²⁹Si in the p1/2–s1/2–d5/2 shell model with a contact force, spin 5/2

²⁹Si is modelled as eight protons and nine neutrons outside an inert ¹²C core, in the finite basis of the orbits 0p1/2, 1s1/2 and 0d5/2 at ε = 0, 3.1 and 3.9 MeV. They interact only through the contact force −C b³ δ(r₁ − r₂), for oscillator orbitals of length b, with C = 40 MeV for pairs of isospin 0 and 50 MeV for isospin 1. Bound E, the lowest of the 21 levels with spin I = 5/2 and either parity.

Bounds are rounded outwards (lower ones down, upper ones up). Gaps come from the printed numbers.

Diagonal elements of the interaction V, in MeV:
p1/2–p1/2, J = 0, 1: −1.32, −1.06
p1/2–s1/2, J = 0, 1: −1.16, −0.78 (T = 0) and 0, −0.49 (T = 1)
p1/2–d5/2, J = 2, 3: −1.48, −0.85 (T = 0) and 0, −0.79 (T = 1)
s1/2–s1/2, J = 0, 1: −2.03, −1.63
s1/2–d5/2, J = 2, 3: −0.32, −0.79 (T = 0) and −0.60, 0 (T = 1)
d5/2–d5/2, J = 0…5: −2.50, −1.09, −0.57, −0.61, −0.24, −0.95
Between J = 0 pairs in p1/2, s1/2, d5/2, V ≈ [−1.32, −0.73, −1.60; −0.73, −2.03, −0.86; −1.60, −0.86, −2.50].

Average over all determinants of protons (p1/2)² (s1/2)² (d5/2)⁴, neutrons (p1/2)² (s1/2)² (d5/2)⁵. Pair counts times means of the unrounded V, isospin 0 then 1, are 3·(−1.058) + 3·(−1.323) for p1/2–p1/2, 4·(−0.873) + 12·(−0.364) for p1/2–s1/2, 9·(−1.111) + 27·(−0.463) for p1/2–d5/2, 3·(−1.627) + 3·(−2.034) for s1/2–s1/2, 9·(−0.595) + 27·(−0.248) for s1/2–d5/2 and (35/3)·(−0.857) + (73/3)·(−0.500) for d5/2–d5/2. With Σε = 47.5, this centroid, taken without regard to spin, is −35.20.

H is the sum over 136 pairs of V + (ε₁ + ε₂)/16, whose lowest eigenvalues, with their (J, T), are at least −3.877 (0⁺, 1), −1.831 (1⁺, 0), −1.238 (2⁻, 0), −1.079 (0⁺, 1) and −0.978 (1⁺, 0). So E ≥ 136·(−3.877) ≥ −527.28. By Sasaki's bound one pair state holds at most (17 − 1)/2 = 8 pairs, so filling the multiplets gives E ≥ 24·(−3.877) + 24·(−1.831) + 40·(−1.238) + 24·(−1.079) + 24·(−0.978) ≥ −235.88.

Minimizing ⟨H⟩ over two-body density matrices that obey necessary conditions gives a lower bound. Coupled to good angular momentum, the matrix has 30 entries, with ⟨I²⟩ = 35/4 (which fixes the spin only on average) and ⟨T²⟩ ≥ 3/4. D, Q and G require ⟨O†O⟩ ≥ 0 for O = aa, a†a† and a†a, and T1 and T2 require ⟨O†O + OO†⟩ ≥ 0 for a†a†a† and a†a†a, in blocks labelled by the rank, parity and isospin of O. Where a row's optimum clearly violates a block not yet imposed, one is named.
conditions | blocks, largest size | E ≥ | gap | violated eigenvalue | time
D | 16, 3 | −380.60 | 11530% | G(1⁺, 0): −21 | 20 ms
DQ | 32, 3 | −40.43 | 76% | G(1⁺, 0): −0.078 | 40 ms
DG | 36, 3 | −42.11 | 133% | Q(3⁺, 0): −0.24 | 40 ms
DQG | 52, 3 | −39.42 | 42% | T2(5/2⁺, 1/2): −0.061 | 50 ms
+T1 | 75, 8 | −39.42 | 42% | T2(5/2⁺, 1/2): −0.061 | 80 ms
+T2 | 102, 24 | −39.03 | 29% | – | 0.3 s
From above, diagonalization in the better parity sector (27 states, 30 ms) gives −38.17. So −39.03 ≤ E ≤ −38.17 MeV, with the lower bound from the +T2 row, whose own certificate isn't printed. Gaps to that upper bound are shares of 2.97 MeV, the trial state's gain below the centroid.

In the trial state, the DQG certificate's squares make up its gap of 1.25 MeV (G 72%, Q 28%). Of its 20 G blocks, these matter most. Listed, from unrounded values, are the lowest eigenvalue at the DQ optimum, the MeV lost if the block is dropped, its squares' value in the trial state, and the main transitions in its leading square.
block | eigenvalue | loss | value | transitions
(2⁺, 0) | −0.06 | 0.12 | 0.10 | 81% d5/2→s1/2, 19% s1/2→d5/2
(3⁻, 0) | −0.03 | 0.063 | 0.05 | 93% d5/2→p1/2, 7% p1/2→d5/2
(5⁺, 0) | −0.04 | 0.051 | 0.26 | 100% d5/2→d5/2
(3⁺, 0) | −0.06 | 0.022 | 0.47 | 73% d5/2→d5/2, 23% d5/2→s1/2, 4% s1/2→d5/2
(1⁻, 0) | −0.04 | 0.0085 | 0.01 | 77% s1/2→p1/2, 23% p1/2→s1/2
(1⁺, 0) | −0.08 | 0.0064 | 0.01 | 100% p1/2→p1/2

The orbits' occupations (uncertified), and the number of pairs in the fullest J = 0 isotriplet:
optimum | p1/2 | s1/2 | d5/2 | pairs
DQ | 3.90 | 3.69 | 9.41 | 3.93
DQG | 3.95 | 3.81 | 9.24 | 3.42
+T1 | 3.95 | 3.81 | 9.24 | 3.42
+T2 | 3.96 | 3.84 | 9.20 | 3.26
diagonalization | 3.97 | 3.89 | 9.14 | 3.08

The lowest level of each of these spins, with the same H, has these two lower bounds and upper bound:
I | DQG | +T2 | E ≤
1/2 | −39.48 | −39.33 | −36.57
3/2 | −39.47 | −39.24 | −35.55
5/2 | −39.42 | −39.03 | −38.17
7/2 | −39.22 | −38.49 | −35.62
9/2 | −38.29 | −37.72 | −35.58
11/2 | −36.82 | −36.70 | −34.86
13/2 | −35.08 | −35.08 | −35.07
These figures can't order I = 1/2, 3/2 or 7/2 against I = 5/2. Above the I = 5/2 level, I = 9/2 lies at 0.45 to 3.45, I = 13/2 lies at 3.09 to 3.96 and I = 11/2 lies at 1.47 to 4.17 MeV.